A particle in a polyiamond of 24 triangles

·· ·· ·· ▲A ·· ▲B ·· ··
▲C ▼D ▲E ▼F ▲G ▼H ▲I ▼J
▼K ▲L ▼M ▲N ▼O ▲P ▼Q ▲R
·· ▼S ▲T ▼U ▲V ▼W ▲X ··

These equilateral triangles of side 1 are joined along their common edges. Bound the lowest eigenvalue λ₁ of the continuum −∇² with hard walls. Which corners limit the accuracy?

Bounds are rounded outwards (lower ones down, upper ones up), and the tabulated levels μ are rounded down. Gaps come from the printed bounds.

The area is 6√3, so Faber–Krahn gives λ₁ ≥ 1.748. Along the three lattice directions, chord lengths ℓ are at most (4, 4, 4) in G and O; (4, 4, 3) in F, H, N and P; (4, 3, 3) in E, I, L, M, Q, T, U and W. Each chord costs at least π²/ℓ², |∇ψ|² is 2/3 of the three squared derivatives' sum, and no triangle, listed or not, has a smaller Σ1/ℓ² than the first, so λ₁ ≥ (2π²/3)(1/16 + 1/16 + 1/16) ≥ 1.233.

Crouzeix–Raviart functions are linear on each triangle and match only at edge midpoints. Their lowest level μ obeys μu = 16u − 4s, where s sums u over the other edges of an edge's two triangles. By Collatz–Wielandt, the largest s/u for any positive u on the 28 inner edges bounds μ from below:

edge | u | s | s/u ≤
AF | 39 | 63 + 74 = 137 | 3.513
BH | 34 | 70 + 51 = 121 | 3.559
CD | 16 | 13 + 42 = 55 | 3.438
CK | 13 | 16 + 29 = 45 | 3.462
DE | 42 | 16 + 63 + 69 = 148 | 3.524
EF | 63 | 39 + 42 + 69 + 74 = 224 | 3.556
EM | 69 | 42 + 63 + 59 + 82 = 246 | 3.566
FG | 74 | 39 + 63 + 70 + 91 = 263 | 3.555
GH | 70 | 34 + 74 + 91 + 51 = 250 | 3.572
GO | 91 | 74 + 70 + 93 + 87 = 324 | 3.561
HI | 51 | 34 + 70 + 28 + 49 = 181 | 3.550
IJ | 28 | 51 + 49 = 100 | 3.572
IQ | 49 | 51 + 28 + 64 + 32 = 175 | 3.572
KL | 29 | 13 + 59 + 30 = 102 | 3.518
LM | 59 | 69 + 29 + 30 + 82 = 210 | 3.560
LS | 30 | 29 + 59 + 19 = 107 | 3.567
MN | 82 | 69 + 59 + 93 + 71 = 292 | 3.561
NO | 93 | 91 + 82 + 71 + 87 = 331 | 3.560
NU | 71 | 82 + 93 + 37 + 41 = 253 | 3.564
OP | 87 | 91 + 93 + 64 + 60 = 308 | 3.541
PQ | 64 | 49 + 87 + 60 + 32 = 228 | 3.563
PW | 60 | 87 + 64 + 36 + 27 = 214 | 3.567
QR | 32 | 49 + 64 = 113 | 3.532
ST | 19 | 30 + 37 = 67 | 3.527
TU | 37 | 71 + 19 + 41 = 131 | 3.541
UV | 41 | 71 + 37 + 36 = 144 | 3.513
VW | 36 | 60 + 41 + 27 = 128 | 3.556
WX | 27 | 60 + 36 = 96 | 3.556

So μ ≥ 16 − 4×25/7 = 12/7, from GH, IJ and IQ. Liu's bound 1/λ₁ ≤ 1/μ + (0.1893h)² allows for what such functions miss on triangles of side h. With h = 1 it gives λ₁ ≥ 1.615. From above, take a continuous piecewise linear ψ with these values on the lattice with h = 1/2, where dots lie on the wall:

                 ·       ·
               ·   ·   ·   ·
     ·   ·   ·   4   ·   3   ·   ·   ·
   ·   4   8  11  12  10   7   3   ·
 ·   4  10  16  18  17  13   7   ·
   ·   7  14  19  20  16  10   3   ·
     ·   8  14  17  15  10   ·   ·   ·
       ·   6   9   9   7   3   ·
         ·   ·   ·   ·   ·   ·   ·

With Σψ² = 4232 and Σψψ′ = 10965 over neighbouring pairs, λ₁ ≤ 32(12696 − 10965)/(12696 + 10965) ≤ 2.342. On finer meshes, the same two methods give:

h | edges | μ | lower | upper | gap/upper | time
1/2 | 128 | 2.013 | 1.977 | 2.334 | 15% | 10 ms
1/4 | 544 | 2.0959 | 2.086 | 2.212 | 5.7% | 20 ms
1/8 | 2240 | 2.127 | 2.124 | 2.171 | 2.2% | 50 ms
1/16 | 9088 | 2.139 | 2.138 | 2.157 | 0.88% | 0.5 s (also bounding λ₂ to λ₅)

The finest mesh also proves λ₂ ≥ ρ = 4.51. For a normalized trial state u of energy Λ < ρ and a field σ with div σ = −Λu, let η² = ∫|σ − ∇u|². Lehmann–Goerisch gives 1/λ₁ ≤ 1/Λ + ρη²/(Λ²(ρ − Λ)).

degree | triangles | η² | lower | upper Λ | gap/upper | time
2 | 96 | 0.0323 | 2.109 | 2.1704 | 2.8% | 10 ms
4 | 96 | 0.0082 | 2.137 | 2.153 | 0.74% | 20 ms
2 | 196, graded | 0.0047 | 2.1427 | 2.1517 | 0.42% | 20 ms
4 | 296, graded | 3.9×10⁻⁵ | 2.147454 | 2.147529 | 0.0035% | 50 ms

At a corner of angle θ, ψ grows as r to the power 180°/θ. With degree 4 and no grading, the small triangles that touch singular corners hold these shares of η²:

corner shared by | angle | exponent | share
ABFGH | 300° | 3/5 | 49.7%
PQRWX | 300° | 3/5 | 38.0%
ADEF | 240° | 3/4 | 6.8%
BHIJ | 240° | 3/4 | 2.6%
IJQR | 240° | 3/4 | 2.5%
the other three together | – | – | 0.1%

The rest of the mesh holds 0.3%.